Blume–Emery–Griffiths model on the 1/5-depleted square lattice, with J₁, J₁′, K₁ and D

The infinite 1/5-depleted square lattice consists of the integer points (x, y) with x + 2y not divisible by 5, with metric R² = x² + y². Each site has a spin S = 0 or ±1, and H = Σ J SᵢSⱼ + Σ K Sᵢ²Sⱼ² + Σ D Sᵢ², counting each pair once, with couplings labelled by symmetry class.

class | R² | example | pairs per site
1 | 1 | (1,0) to (2,0) | 1
1′ | 1 | (0,1) to (1,1) | 1/2

Bound the ground-state energy per site, E₀, for (J₁, J₁′, K₁, D) = (−3, 1, 2, 2), (4, −1, 1, 2), (4, 1, −2, 3) and (−3, 2, 1, 1).

With spatial averages Q = ⟨S²⟩, C = ⟨SᵢSⱼ⟩ and X = ⟨Sᵢ²Sⱼ²⟩, the energy per site is E = J₁C₁ + (1/2)J₁′C₁′ + K₁X₁ + DQ. An inequality that holds in every state of a small cluster can be averaged over all the cluster's symmetry images. That makes it a linear constraint on these moments in any configuration, periodic or not. Below, a, b, c, … are the values on a cluster's sites, in order, and brackets give the classes of their pairs. Each step adds a constraint that the last optimum violates, and minimizes E again. The steps were picked from a wider search, with the final certificate known.

For (−3, 1, 2, 2), E = 2Q − 3C₁ + (1/2)C₁′ + 2X₁. Term by term, E ≥ −7/2 at the moments (Q, C₁, C₁′, X₁) = (0, 1, −1, 0).
On the pair a (1,0), b (2,0) [in class 1], the integer N = a−b has ⟨N⟩ = 0 and ⟨N²⟩ = 2Q − 2C₁, so N(N−1) ≥ 0 gives L₁ = Q − C₁ ≥ 0. It was −1 at the last optimum; now linear programming gives E ≥ −3/2 at (1, 1, −1, 0).
On the sites of L₁, −ab + a²b² ≥ 0 in all 3² states, so L₂ = −C₁ + X₁ ≥ 0. It was −1; now E ≥ −1/2 at (0, 0, −1, 0).
On (0,1), (1,1) [in class 1′], a² + b² + 2ab ≥ 0 in all 3² states, so L₃ = Q + C₁′ ≥ 0. It was −1; now E ≥ 0 at (0, 0, 0, 0).
The certificate is E = (3/2)L₁ + (3/2)L₂ + (1/2)L₃ + (1/2)X₁, in which no term is negative. From above, a search of periodic cells suggests S = 0 everywhere. Per cell SᵢSⱼ sums to 0 over 4 and 0 over 2 pairs, which matches the optimum, so E₀ = 0.
Relative to the ordering energy (a uniformly random configuration’s energy minus this one’s), 20/9, the gap went 158%, 68%, 23%, 0, and dropping one constraint reopens it to 45% (L₁), 68% (L₂) or 23% (L₃). For general couplings the multipliers are (2D − J₁′)/2 on L₁, (J₁′ − 2J₁ − 2D)/2 on L₂, J₁′/2 on L₃ and (2J₁ − J₁′ + 2K₁ + 2D)/2 on X₁. Varying J₁′ alone, the proof holds for 0 ≤ J₁′ ≤ 2. Above 2 the structure is beaten by S = −1 where 3x + y ≡ 1, 2, 8, 9 mod 10; otherwise S = +1 (8-site cell), with moments (1, 1, −1, 1).

For (4, −1, 1, 2), E = 2Q + 4C₁ − (1/2)C₁′ + X₁. With L₁ to L₃, E ≥ −9/2 at (0, −1, 1, 0).
On the sites of L₃, (a−b)(a−b−1) ≥ 0 gives L₄ = Q − C₁′ ≥ 0. It was −1; now E ≥ −4 at (0, −1, 0, 0).
On the sites of L₁, ab + a²b² ≥ 0 in all 3² states, so L₅ = C₁ + X₁ ≥ 0. It was −1; now E ≥ −3 at (0, −1, 0, 1).
On the sites of L₁, a² − a²b² ≥ 0 in all 3² states, so L₆ = Q − X₁ ≥ 0. It was −1; now E ≥ −3/2 at (1, −1, 1, 1).
The certificate is E + 3/2 = (1/2)L₄ + (5/2)L₅ + (3/2)L₆ + (3/2)(1 + C₁). Take S = −1 where 2x − y ≡ 1, 4 mod 5; otherwise S = +1 (4-site cell). Per cell SᵢSⱼ sums to −4 over 4 and 2 over 2 pairs, which matches the optimum, so E₀ = −3/2.
Relative to the ordering energy, 16/9 + 3/2 = 59/18, the gap went 92%, 76%, 46%, 0, and dropping one constraint reopens it to 76% (L₅) or 46% (L₆). Dropping just L₄ costs nothing. As Q = 1 + L₅ + L₆ − (1 + C₁), and Q ≤ 1 always, any configuration within ε of E₀ has 1 − (2/3)ε ≤ Q ≤ 1.

For (4, 1, −2, 3), E = 3Q + 4C₁ + (1/2)C₁′ − 2X₁. With L₁ to L₆, E ≥ −7/2 at (1, −1, −1, 1).
The certificate is E + 7/2 = (1/2)L₃ + (1/2)L₅ + (5/2)L₆ + (7/2)(1 + C₁). Take S = −1 where x + y ≡ 0 mod 2; otherwise S = +1 (8-site cell). Per cell SᵢSⱼ sums to −8 over 8 and −4 over 4 pairs, which matches the optimum, so E₀ = −7/2.
Relative to the ordering energy, 10/9 + 7/2 = 83/18, dropping one constraint reopens the gap to 11% (L₅) or 54% (L₆). Dropping just L₃ costs nothing. The simpler choice of S = −1 where 2x − y ≡ 1, 4 mod 5; otherwise S = +1 (4-site cell) has moments (1, −1, 1, 1), so the certificate's nonzero term is L₃ = 2, and it lies (1/2)·2 = 1 above the lower bound.

For (−3, 2, 1, 1), E = Q − 3C₁ + C₁′ + X₁. With L₁ to L₆, E ≥ −2 at (1, 1, −1, 1).
The certificate is E + 2 = L₁ + L₂ + (1 − C₁) + (1 + C₁′). Take S = −1 where 3x + y ≡ 1, 2, 8, 9 mod 10; otherwise S = +1 (8-site cell). Per cell SᵢSⱼ sums to 8 over 8 and −4 over 4 pairs, which matches the optimum, so E₀ = −2.
Relative to the ordering energy, 10/9 + 2 = 28/9, dropping one constraint reopens the gap to 32% (L₂). Dropping just L₁ costs nothing. For general couplings the multipliers are D on L₁, K₁ on L₂, −J₁ − K₁ − D on (1 − C₁) and J₁′/2 on (1 + C₁′). Varying J₁′ alone, the proof holds for J₁′ ≥ 0. Below 0 the structure is beaten by S = +1 everywhere, with moments (1, 1, 1, 1).

The searches whose results were kept took 0.1 s.